Moment hierarchy for the spin-1 Heisenberg model on the Union Jack lattice, J = (1, 1)

Spins 1 sit on the infinite Union Jack lattice (the dual of the tiling 4.8²). Its 2D cell has two sites (A, B), and A(1,0) is A shifted by (1,0) cells. Each cell's six bonds form two symmetry classes:
class 1, J₁ = 1: A–A(1,0), A–A(0,1) (making a connected net)
class 2, J₂ = 1: A–B, A–B(1,0), A–B(0,−1), A–B(1,−1) (making a connected net)
H = Σ J Sᵢ·Sⱼ counts each bond once, with ħ = 1. Bound the ground-state energy per site, e.

Bounds and proved ranges are rounded outwards (lower ends down, upper ends up), and a tiny safety margin can shift even round values. Gaps and percentages come from the printed numbers.

Let c₁, c₂ be the means of ⟨S·S⟩ over each class. Then e = c₁ + 2c₂. Squares give a first bound. Their four-spin terms cancel by S×S = iS, and an unbonded pair is given its extreme S·S.
Let S be B's spin, and L₂ the sum over A, A(−1,0), A(0,1), A(−1,1). For U = −2.5 S − L₂ + iS×L₂ and V = 2.5 + S·L₂,
  0 ≤ U†·U + V² = 18.75 + 12S·L₂ + 3L₂².
On average S·L₂ = 4c₂ and L₂² ≤ 12 + 8c₁, so 24c₁ + 48c₂ ≥ −54.75.
Multiplying by 1/24 gives e ≥ −2.2813.

Any state bounds e from above. These repeat a unit along the given cell vectors, perhaps with commuting or disjoint gates on top, so that interval arithmetic can evaluate them on the infinite lattice.
optimized unit | repeated by | e ≤
four unentangled spins | (1,1) (1,−1) | −1.5 + 10⁻⁶
four spins with 12 commuting gates exp(−iθSᶻSᶻ), one a bond, in local axes | (1,1) (1,−1) | −1.7388
two 10-site clusters | (3,−1) (1,3) | −1.6688
two 10-site clusters joined by six 3-site gates | (3,−1) (1,3) | −1.7316

The matrix ⟨P†Q⟩ over any list of operators is positive semidefinite in every state. A ground state averaged over symmetries keeps its energy, so entries can be equated under translations and 8 point operations, and many vanish or coincide by spin symmetries and time reversal. Optimizing over the remaining entries, or moments, is a semidefinite program, whose dual certificate is verified in interval arithmetic. Lists are centred on A and B, with 1 included, and reach is the sum of an operator's sites' distances from the centre, in bonds. For example, with A, A(1,0), B as sites 0 to 2, the matrix's real part, summed over components, includes
P \ Q | S₀ | S₁ | S₂ | iS₀×S₁ | iS₀×S₂
S₀ | 2 | c₁ | c₂ | −c₁ | −c₂
S₁ | c₁ | 2 | ⟨S₁·S₂⟩ | c₁ | 0
S₂ | c₂ | ⟨S₁·S₂⟩ | 2 | 0 | c₂
iS₀×S₁ | −c₁ | c₁ | 0 | 4 − c₁ − ⟨(S₀·S₁)²⟩ | 2⟨S₁·S₂⟩ − Re⟨(S₀·S₁)(S₀·S₂)⟩
iS₀×S₂ | −c₂ | 0 | c₂ | 2⟨S₁·S₂⟩ − Re⟨(S₀·S₁)(S₀·S₂)⟩ | 4 − c₂ − ⟨(S₀·S₂)²⟩

rung | operators added (how many at each centre) | moments | e ≥ | relative gap to −1.7388 | uncertified c₁, c₂ | seconds
1 | Sᵢ to reach 1 (9+5) | 7 | −3.0001 | 73% | −1.00, −1.00 | <0.1
2 | Sᵢ to reach 3 (49+45) | 41 | −3.0001 | 73% | −1.00, −1.00 | <0.1
3 | Sᵢ·Sⱼ on bonds to reach 3 (40+28) | 101 | −3.0001 | 73% | −1.00, −1.00 | <0.1
4 | Sᵢ×Sⱼ on bonds to reach 5 (96+84) | 386 | −2.0116 | 16% | −0.57, −0.72 | 0.5
5 | rank-2 SᵢSⱼ on bonds to reach 3 (40+28) | 386 | −2.0116 | 16% | −0.57, −0.72 | 0.6
6 | products of spins two steps apart to reach 2 (108+54) | 1041 | −1.8987 | 9.2% | −0.46, −0.72 | 2
7 | three-spin products to reach 2 (112+24) | 1327 | −1.8808 | 8.2% | −0.46, −0.71 | 3
8 | Sᵢ to reach 4 (81+77); Sᵢ·Sⱼ on bonds to reach 9 (280+268); rank-2 SᵢSⱼ on bonds to reach 8 (208+200); products of spins two steps apart to reach 4 (456+330); three-spin products to reach 3 (240+120) | 6956 | −1.8593 | 6.9% | −0.46, −0.70 | 150
Rank 2 is the symmetric traceless part of the tensor product, and pairs two steps apart get all three products. Three-spin products live on connected triples, as Sᵢ(Sⱼ·Sₖ) and Sᵢ·(Sⱼ×Sₖ).

Starting from rung 7's −1.8808, each group of operators is either dropped or extended by one shell, and the extensions' gains were used to choose rung 8:
operators | e ≥ if dropped | next reach (how many) | moments | e ≥ if extended
Sᵢ | −1.9457 | 4 (81+77) | 1680 | −1.8792
Sᵢ·Sⱼ on bonds | −1.9028 | 4 (56+48) | 1402 | −1.8801
Sᵢ×Sⱼ on bonds | −1.9651 | 6 (120+112) | 1536 | −1.8801
rank-2 SᵢSⱼ on bonds | −1.8808 | 4 (56+48) | 1402 | −1.8808
products of spins two steps apart | −1.9099 | 3 (228+150) | 1883 | −1.8763
three-spin products | −1.8987 | 3 (240+120) | 2576 | −1.8725
Dropping Sᵢ×Sⱼ on bonds costs most, 0.0843 or 59% of that rung's gap. Of the extensions that were run, that of three-spin products gains most, 0.0083 or 5.8% of that rung's gap.

Rung 8 raises the −2.2813 worked out above to −1.8593, with a separate certificate that isn't printed. So −1.8593 ≤ e ≤ −1.7388, which is 0.2388 to 0.3593 below the unentangled state's −1.5. Diagonalizing 12 sites with periods (2,−2) (1,2) gives an uncertified −1.6494, which the upper bound rules out for the infinite lattice. Minimizing and maximizing a mean under rung 7 and e ≤ −1.7388 bounds it too.
symmetry-averaged mean | rung 8, uncertified | best trial state | proved range
c₁ | −0.458 | −0.460 | −0.968 to 0.285
c₂ | −0.700 | −0.640 | −1.012 to −0.385
S·S on A–A(1,1) (2 steps) | 0.802 | not run | 0.287 to 0.991 (valid, but the solve stopped short)
S·S on A–B(−1,0) (2 steps) | −0.364 | not run | −0.714 to 0.285
S·S on A–B(−1,1) (3 steps) | −0.420 | not run | −1.035 to 0.581
S·S on A–A(2,1) (3 steps) | −0.367 | not run | −0.960 to 0.525 (valid, but the solve stopped short)
S·S on A–A(2,2) (4 steps) | 0.782 | not run | not run

At other values of J₂, rung 7 and a state with commuting gates, its repeating unit and angles chosen afresh for each row, give these bounds, beside the rung's uncertified means:
J₂ | e ≥ | e ≤ | relative gap | c₁ | c₂ | S·S on A–A(1,1)
0.25 | −1.2304 | −1.1656 | 5.6% | −1.15 | −0.16 | 0.91
0.5 | −1.3558 | −1.2723 | 6.6% | −1.02 | −0.34 | 0.89
0.75 | −1.5720 | −1.4621 | 7.5% | −0.78 | −0.53 | 0.85
1.25 | −2.2780 | −2.1005 | 8.5% | −0.09 | −0.88 | 0.77
1.5 | −2.7503 | −2.5394 | 8.3% | 0.27 | −1.01 | 0.75
2 | −3.8499 | −3.6061 | 6.8% | 0.78 | −1.16 | 0.77